A wire network of seven cells at flux 1/2 per square

· 1 1 2 3 3
4 5 6 7 · ·

Equal digits mark the unit squares of one cell, and thin wires follow the cells' outlines. With f = 1/2 flux quanta per square, bound the lowest eigenvalue λ of (−i d/ds − a)², where a is the vector potential along a wire and junctions are Kirchhoff. In a superconductor, λ sets the Little–Parks shift of Tc.

Bounds are rounded outwards (lower ones down, upper ones up). Percentages come from the printed bounds.

From the picture's lower left corner, the junctions are at A(3, 2), B(4, 2), C(1, 1), D(2, 1), E(3, 1), F(4, 1), G(1, 0), H(2, 0), I(3, 0). A ring of length P whose flux is δ from an integer costs at least (2πδ/P)². Share out each wire's kinetic energy among rings:

cells enclosed | wires | P | flux | level | share | share×level ≥
2 | AB AE BF EF | 4 | 1/2 | π²/16 | 1/10 | 0.0616
4 | CG CG′ | 4 | 1/2 | π²/16 | 1/5 | 0.1233
5 | CD CG DH GH | 4 | 1/2 | π²/16 | 1/10 | 0.0616
6 | DE DH EI HI | 4 | 1/2 | π²/16 | 1/10 | 0.0616
7 | EF EI FI | 4 | 1/2 | π²/16 | 1/5 | 0.1233
1, 2 | AB AC BF CD DE EF | 8 | 3/2 | π²/64 | 1/5 | 0.0308
1, 5 | AC AE CG DE DH GH | 8 | 3/2 | π²/64 | 1/5 | 0.0308
1, 6 | AC AE CD DH EI HI | 8 | 3/2 | π²/64 | 1/10 | 0.0154
2, 3 | AB AE BF′ EF | 8 | 3/2 | π²/64 | 1/2 | 0.0771
1, 2, 3, 6, 7 | AB AC BF′ CD DH FI HI | 14 | 7/2 | π²/196 | 1/5 | 0.0100

No wire's shares may exceed 1 in all, and each wire collects share×level from every ring through it. The phase θ is for later.

wire | cells beside it | ℓ | θ = 2πf∫x dy | share used | cost per probability
AB | 2 | 1 | 0 | 1 | 0.0616 + 0.0308 + 0.0771 + 0.0100 = 0.1795
AC | 1 | 3 | −π | 7/10 | 0.0308 + 0.0308 + 0.0154 + 0.0100 = 0.0870
AE | 1, 2 | 1 | −3π | 9/10 | 0.0616 + 0.0308 + 0.0154 + 0.0771 = 0.1849
BF | 2, 3 | 1 | −4π | 3/10 | 0.0616 + 0.0308 = 0.0924
BF′ | 3 | 5 | −6π | 7/10 | 0.0771 + 0.0100 = 0.0871
CD | 1, 5 | 1 | 0 | 3/5 | 0.0616 + 0.0308 + 0.0154 + 0.0100 = 0.1178
CG | 4, 5 | 1 | −π | 1/2 | 0.1233 + 0.0616 + 0.0308 = 0.2157
CG′ | 4 | 3 | 0 | 1/5 | 0.1233
DE | 1, 6 | 1 | 0 | 1/2 | 0.0616 + 0.0308 + 0.0308 = 0.1232
DH | 5, 6 | 1 | −2π | 7/10 | 0.0616 + 0.0616 + 0.0308 + 0.0154 + 0.0100 = 0.1794
EF | 2, 7 | 1 | 0 | 1 | 0.0616 + 0.1233 + 0.0308 + 0.0771 = 0.2928
EI | 6, 7 | 1 | −3π | 2/5 | 0.0616 + 0.1233 + 0.0154 = 0.2003
FI | 7 | 2 | −4π | 2/5 | 0.1233 + 0.0100 = 0.1333
GH | 5 | 1 | 0 | 3/10 | 0.0616 + 0.0308 = 0.0924
HI | 6 | 1 | 0 | 2/5 | 0.0616 + 0.0154 + 0.0100 = 0.0870

The cheapest wire bounds the whole, so λ ≥ 0.0870, set by AC and HI. From above, London's trial state has constant modulus. If its phase winds (1, 0, 1, 0, 1, 0, 1) times around the cells, its loop currents 2πj obey Kirchhoff's equations, with lengths as resistances and winding − flux as the source:

6j₁ − j₂ − j₅ − j₆ = 1 − 1
−j₁ + 4j₂ − j₃ − j₇ = −1/2
−j₂ + 6j₃ = 1 − 1
4j₄ − j₅ = −1/2
−j₁ − j₄ + 4j₅ − j₆ = 1 − 1/2
−j₁ − j₅ + 4j₆ − j₇ = −1/2
−j₂ − j₆ + 4j₇ = 1 − 1/2

Thus j ≈ (−0.02445, −0.11820, −0.01970, −0.10805, 0.06779, −0.09632, 0.07137), and Σj×(right side) ≈ 0.23087. Times 4π², over the total length 24, this gives λ ≤ 0.3798. The windings (1, 0, 1, 1, 0, 1, 1) give the next-lowest value, 0.4501.

Solving on each wire gives an exact count. The levels below k² number Σ⌊kℓ/π⌋ plus the negative pivots of the Hermitian matrix with diagonal Σ cot kℓ and off-diagonals −Σexp(iθ)/sin kℓ.

Here every kℓ is below π, so only the pivots count.

k | pivots, A to I | count
0.4043 | 5.05, 2.91, 5.10, 5.74, 5.90, 0.376, 4.39, 4.61, 0.024 | 0
0.4044 | 5.05, 2.91, 5.10, 5.74, 5.89, 0.372, 4.39, 4.61, −0.018 | 1

The count gives 0.163458 ≤ λ ≤ 0.163540. The rings reach 53% of that upper bound, and London's exceeds it by 132%.

The three methods at this and other fields:

flux f | rings' bound, best shares | λ | London's bound | windings
1/20 | 0.0131 | 0.0224 to 0.0225 | 0.0226 | (0, 0, 0, 0, 0, 0, 0)
1/10 | 0.0506 | 0.0870 to 0.0871 | 0.0904 | (0, 0, 0, 0, 0, 0, 0)
1/5 | 0.100 | 0.214 to 0.215 | 0.238 | (1, 0, 0, 0, 0, 0, 0)
3/10 | 0.114 | 0.230 to 0.231 | 0.341 | (1, 0, 1, 0, 0, 0, 0)
2/5 | 0.0556 | 0.180 to 0.181 | 0.381 | (1, 0, 1, 0, 1, 0, 1)
1/2 | 0.0925 | 0.163458 to 0.163540 | 0.380 | (1, 0, 1, 0, 1, 0, 1)